Dicke model of 4 + 2 qubits

Qubits with Pauli matrices X, Y, Z form groups of N = 4 and 2, and Σₛ sums over group s. They couple to an untruncated mode through q = a + a† and yₛ = ΣₛXᵢ/√Nₛ. In units of a's quantum,
H = a†a + 0.25Σ₁Zᵢ + Σ₂Zᵢ + 0.3qy₁ + 0.3qy₂.
Enclose the ground energy E over all spin sectors, and ⟨q²⟩.

Bounds and percentage ranges are rounded outwards (lower ends down, upper ends up), and product states' energies are rounded up. Gaps and percentage errors come from the printed numbers.

With |A|² = A†A, a†a = |a − a†|²/4 + q²/4 − 1/2, so the commuting coordinates x = (q, y₁, y₂) have the potential xᵀKx/4, with K = [1, 0.6, 0.6; 0.6, 0, 0; 0.6, 0, 0]. The qubits' splittings are Δ = 0.5, 2. If each group were an oscillator (Holstein–Primakoff), the squared frequencies would be the eigenvalues of diag(1, 0.5, 2)(K + diag(0, 0.5, 2)), so z³ − 5.25z² + 4.35z − 0.1 = 0 and z ≈ 0.0237, 1.00, 4.23. The unrounded roots estimate E as (Σ√z − 3.5)/2 − 3 ≈ −3.1452. A product state with ⟨X⟩ = 0, 0, and each mode in its best Gaussian state, gives E ≤ −3.0000. Ritz's method on 465 permutation-symmetric states about it gives E ≤ −3.1205, a gain of C ≈ 0.121.

From below, subtract |A|²/4 for one operator A on each mode and each qubit, as if the ground state were a Gaussian in x.
For a: A = (a − a†) + 0.9q + 0.48y₁ + 0.21y₂. Its commutator leaves (0.9 − 1)/2 = −0.05.
For a qubit of group 1: A = −icY + 0.78(X − y₁/√4) + (0.31q + 0.6y₁ − 0.03y₂)/√4. Its own X has the weight 0.78 + (0.6 − 0.78)/4 = 0.735, so c = 0.5/0.735 ≈ 0.68027 makes the commutator supply 0.25Z. In the sum over the group, Σ(X − y/√N)² = N − y² and its cross terms cancel, so the group costs 4(c² + 0.78²)/4 ≤ 1.0712.
For a qubit of group 2: A = −icY + 1.44(X − y₂/√2) + (0.29q − 0.06y₁ + 1.42y₂)/√2. Its own X has the weight 1.44 + (1.42 − 1.44)/2 = 1.43, so c = 2/1.43 ≈ 1.3986, and the cost is 2(c² + 1.44²)/4 ≤ 2.0149.
Let W's rows be the linear forms in x that end each A. What is left of K is
K + diag(0, 0.78², 1.44²) − WᵀW = [0.0098, −0.0006, 0.0085; −0.0006, 0.0144, 0.0024; 0.0085, 0.0024, 0.0122].
That is positive semidefinite, with the nonzero pivots 0.0098, 0.014, 0.0042, so E ≥ −0.05 − 1.0712 − 2.0149 = −3.1361.

With more digits, and with parts of W left out:
restriction | lower bound | gap/C | time
no x in the mode's A (adiabatic) | −3.501 | 3.1 | 10 ms
W diagonal | −3.832 | 5.9 | 10 ms
no q in the qubits' A | −3.219 | 0.81 | 10 ms
no y in the mode's A | −3.275 | 1.3 | 20 ms
no restriction | −3.1243 | 0.031 | 20 ms
The oscillator estimate is too low by 17% to 21% of C.

Re-optimized squares give H + 0.05q² ≥ −3.0521 and H − 0.05q² ≥ −3.2239. Subtracting E ≤ −3.1205 and dividing shows 1.368 ≤ ⟨q²⟩ ≤ 2.068 in the ground state, where a's vacuum has 1.

With one thing changed, and C taken afresh in each row:
change | product state's ⟨X⟩ | its energy | oscillator estimate | E | gap/C
mode–qubit couplings × 0.25 | 0, 0 | −3.0000000 | −3.0057195 | [−3.0057076, −3.0057046] | 5.3e-4
× 0.5 | 0, 0 | −3.000000 | −3.024165 | [−3.023920, −3.023864] | 0.0023
× 0.75 | 0, 0 | −3.00000 | −3.06095 | [−3.05895, −3.05846] | 0.0084
× 1.5 | 0.908, 0.608 | −3.456 | unstable | [−3.619, −3.540] | 0.94
× 2 | 0.977, 0.849 | −4.852 | unstable | [−4.976, −4.882] | 3.1
each N × 4 | 0, 0 | −12.0000 | −12.1452 | [−12.1371, −12.1343] | 0.021
each N × 20 | 0, 0 | −60.0000 | −60.1452 | [−60.1432, −60.1420] | 0.0085